Two-sided bounds on the π ionization energies of orotic acid

Orotic acid, C₅H₄N₂O₄, has the SMILES OC(=O)c1cc(=O)[nH]c(=O)[nH]1, whose order numbers its heavy atoms. It is held planar, with these (y, z) in Å: O1 (−1.10, 2.59), C2 (0.16, 2.10), O3 (1.15, 2.78), C4 (0.16, 0.60), C5 (1.32, −0.09), C6 (1.31, −1.55), O7 (2.29, −2.28), N8 (0, −2.10), C9 (−1.21, −1.42), O10 (−2.30, −1.97), N11 (−1.06, −0.04), H on O1 (−1.02, 3.56). The other hydrogens lie on the outer bisectors, with C–H = 1.09 Å and N–H = 1.01 Å. Ĥ is the Coulomb Hamiltonian of 8 of its 14 valence π electrons (72 electrons in all are frozen) in 8 orbitals: π₄² π₅² π₆² π₇² of Hartree–Fock (RHF) in 6-31G, and the 4 virtual π combinations closest to the STO-3G space. Its rounded integrals define a finite-basis problem, not the continuum one. Energies are in eV, with totals counted from E(RHF) = −599.793 Eh. The Fock levels are π₄ −14.93 (36% on O1), π₅ −14.29 (33% on O3), π₆ −11.94 (46% on N8), π₇ −10.34 (37% on C5), π₈ 2.33, π₉ 5.57 (33% on C9), π₁₀ 6.37 (31% on C2) and π₁₁ 9.86. Percentages are uncertified weights of orbitals on atoms and, below, of vectors in excitations i → a of the RHF determinant (only the largest are listed).

ψ is the lowest of 1764 ¹A′ states (in Cs). Bound the vertical ionization energies I₁ ≤ I₂ ≤ …, counted within each symmetry, to ²A″ states of C₅H₄N₂O₄⁺ in the same orbitals, with trial spaces of up to n + 1 holes and n particles (1h, 2h1p, …) and sharp floors under higher levels. Bounds are rounded outwards. Widths are taken from the printed bounds; other table entries, intermediate steps and diagnostics use unrounded values.

As exceptions, the intervals for I + ε and comparisons between bounds come from the printed numbers. In the tables, the Ritz value θ₁ is an upper bound, and so is rounded up.

A converged Temple bound fixes ψ's energy at −1.5485. Counted from there, Ritz values θ_j are upper bounds on I_j. Let W be the Gram matrix of their residuals, with W₁₁ = σ₁². Let β_m be level m + 1, rounded down after an untimed diagonalization and proved by a Cholesky factorization, so that I_(m+1) ≥ β_m. If θ_m < β_m, the eigenvalues of the m×m matrix θ_j δ_jk − W_jk/√((β_m − θ_j)(β_m − θ_k)) are lower bounds on I₁ to I_m (Lehmann; Temple for m = 1).

²A″ has 2352 states, beginning with 90% π₇ hole, 86% π₆ hole, 75% π₅ hole and 71% π₄ hole, and β₁ = 11.43, β₂ = 13.53 and β₃ = 14.26. The bare π₇ hole has θ = 10.339 + 1.548, and 24% of its variance is from 2h1p terms; its largest part is 9.1% π₄ π₅ π₇ → π₈ π₁₀. At 3h2p, θ₁ = 10.318, θ₂ = 11.559, W₁₁ = 2.982, W₂₂ = 4.416 and |W₁₂| = 0.2741. Temple gives I₁ ≥ 10.318 − 2.982/(11.43 − 10.318) ≈ 7.63. For m = 2 the diagonal is 10.318 − 2.982/3.212 = 9.39 and 11.559 − 4.416/1.971 = 9.32, and the coupling 0.2741/√(3.212×1.971) = 0.109, so I₁ ≥ 9.23 and I₂ ≥ 9.46.
space | size | ms | θ₁ | σ₁ | I₁ ≥ (m = 1) | I₁ ≥ (m = 2) | I₁ ≥ (m = 3) | I₂ without β₁ | I₃ without β₂
1h | 4 | 12 | 11.89 | 5.67 | – | −814 | – | [−7.67, 13.49] | ≤ 15.84
2h1p | 68 | 8 | 11.30 | 5.06 | −179 | −21.56 | – | [−0.15, 12.70] | ≤ 14.82
3h2p | 412 | 16 | 10.32 | 1.73 | 7.63 | 9.23 | 4.37 | [9.58, 11.56] | [9.96, 13.71]
4h3p | 1176 | 220 | 10.27 | 1.12 | 9.18 | 9.87 | 9.92 | [10.76, 11.47] | [11.14, 13.58]
5h4p | 1940 | 1900 | 10.239 | 0.237 | 10.190 | 10.220 | 10.224 | [11.395, 11.434] | [13.37, 13.55]
6h5p | 2284 | 2800 | 10.2373 | 0.101 | 10.2287 | 10.2341 | 10.2347 | [11.4250, 11.4317] | [13.513, 13.539]
At 6h5p, m = 3 is 3.3 times as tight as Temple. At 3h2p, m = 3 is 2.2 times looser than Temple.

The best bounds, including those from β, compare with Koopmans' theorem (ε is the Fock level, as rounded) as follows, for the distinct tabulated levels enclosed to within 2 eV:
state | largest part | I | width/I | Koopmans' −ε | I + ε
1 ²A″ | 90% π₇ hole | [10.2347, 10.2373] | 0.025% | 10.34 | [−0.1053, −0.1027]
2 ²A″ | 86% π₆ hole | [11.43, 11.4317] | 0.015% | 11.94 | [−0.5100, −0.5083]
3 ²A″ | 75% π₅ hole | [13.53, 13.539] | 0.066% | 14.29 | [−0.760, −0.751]